Lowest level of a polyomino of 13 squares with free and hard walls

· A B C · ·
· D E F G H
· I J · · ·
K L · · · ·
· M · · · ·

In the union of these 13 unit squares, a particle has the energy ∫|∇ψ|² + ∮αψ², so that ∂ψ/∂n + αψ = 0 on the boundary. Here α = ∞ (hard, ψ = 0) along the left of ADI; and α = 0 (free, or Neumann) on every other wall. Bound the lowest eigenvalue λ, in the continuum. How does λ respond to a change of one wall?

Bounds are rounded outwards (lower ones down, upper ones up). Gaps come from the printed bounds.

Along a straight run of squares, the energy per unit probability is at least the lowest level of an interval with the same length and end coefficients.

direction | runs | length | α at the ends | level ≥
along x | ABC | 3 | 0, ∞ | 0.2741
along x | DEFGH | 5 | 0, ∞ | 0.0986
along x | IJ | 2 | 0, ∞ | 0.6168
along x | KL | 2 | 0, 0 | 0
along x | M | 1 | 0, 0 | 0
along y | ADILM | 5 | 0, 0 | 0
along y | BEJ | 3 | 0, 0 | 0
along y | CF | 2 | 0, 0 | 0
along y | G, H, K | 1 | 0, 0 | 0

No square's two runs are cheaper than K's, so slicing gives only λ ≥ 0.

From above, try a piecewise bilinear ψ with these corner values:

 ·  0  5  9 11  ·  ·
 ·  0  5  9 13 18 20
 ·  0  4  8 14 18 20
 1  0  3  5  ·  ·  ·
 1  1  1  ·  ·  ·  ·
 ·  1  1  ·  ·  ·  ·

Summed over A to M, ∫|∇ψ|² = (150 + 96 + 64 + 124 + 102 + 154 + 124 + 24 + 76 + 82 + 4 + 24 + 0)/6 = 512/3 and ∫ψ² = (300 + 1812 + 4000 + 244 + 1572 + 4432 + 8992 + 13008 + 148 + 940 + 22 + 66 + 36)/36 = 8893/9. So λ ≤ 1536/8893 ≤ 0.1728.

Hersch's method gives each shared edge its own number p, and adds p∫ψ² over that edge to the energy on one side and −p∫ψ² on the other, which changes nothing in total. Each square then separates into intervals with these Robin coefficients at their ends (α at walls), and λ is at least the lowest square's level. The table gives each interval's two coefficients and its ground state, with rounded constants and coordinates measured within the square, and adds up the exact levels, each rounded down.

square | x ends: ground state | y ends: ground state | level ≥
A | (∞, −0.98): sin(0.244x) | (0.1, 0): cos(0.311(1−y)) | 0.0597 + 0.0967 = 0.1564
B | (0.98, −0.4): sin(0.397x + 0.38) | (0, 0): 1 | 0.1572
C | (0.4, 0): cos(0.593(1−x)) | (−0.19, 0): cosh(0.450(1−y)) | 0.3519 − 0.2027 = 0.1492
D | (∞, −0.94): sin(0.422x) | (0.08, −0.1): cosh(0.168y + 0.52) | 0.1778 − 0.0282 = 0.1496
E | (0.94, −0.57): sinh(0.384x + 0.43) | (0.33, 0): cos(0.545(1−y)) | −0.1478 + 0.2966 = 0.1488
F | (0.57, −0.38): sinh(0.158x + 0.28) | (0, 0.19): cos(0.423y) | −0.0251 + 0.1785 = 0.1534
G | (0.38, −0.16): cos(0.385x − 0.78) | (0, 0): 1 | 0.1482
H | (0.16, 0): cos(0.390(1−x)) | (0, 0): 1 | 0.1518
I | (∞, −0.64): sin(1.00x) | (−0.63, −0.08): cosh(0.922(1−y) − 0.087) | 1.0054 − 0.8503 = 0.1551
J | (0.64, 0): cos(0.724(1−x)) | (0, −0.33): cosh(0.608y) | 0.5240 − 0.3697 = 0.1543
K | (0, 0.16): cos(0.390x) | (0, 0): 1 | 0.1518
L | (−0.16, 0): cosh(0.411(1−x)) | (−0.16, 0.63): cos(0.564y + 0.28) | −0.1690 + 0.3182 = 0.1492
M | (0, 0): 1 | (0, 0.16): cos(0.390y) | 0.1518

Hence λ ≥ 0.1482, set by G. Subdividing tightens this. Each row below uses the optimal p on its grid for the lower bound, and Rayleigh–Ritz with piecewise biquadratic functions for the upper one. Graded parts grow as 1:3:5:… from both ends.

parts per side | numbers p | functions | lower | upper | gap/upper | time
1 | 15 | 68 | 0.1510 | 0.1631 | 7.4% | 10 ms
2 equal | 82 | 240 | 0.1563 | 0.1620 | 3.5% | 30 ms
4 graded | 372 | 896 | 0.1592 | 0.1612 | 1.2% | 50 ms
8 graded | 1576 | 3456 | 0.16025 | 0.16095 | 0.43% | 0.2 s
16 graded | 6480 | 13568 | 0.16061 | 0.16087 | 0.16% | 1.1 s

With a single wall changed, the same two methods give these enclosures of λ, for six of the 14 walls.

wall | α | lower | upper
top of GH | 0 → ∞ | 0.381 | 0.399
top of K | 0 → ∞ | 0.1621 | 0.1623
bottom of M | 0 → ∞ | 0.1622 | 0.1625
right of J | 0 → ∞ | 0.2079 | 0.2118
bottom of J | 0 → ∞ | 0.1793 | 0.1796
right of H | 0 → ∞ | 0.3452 | 0.3538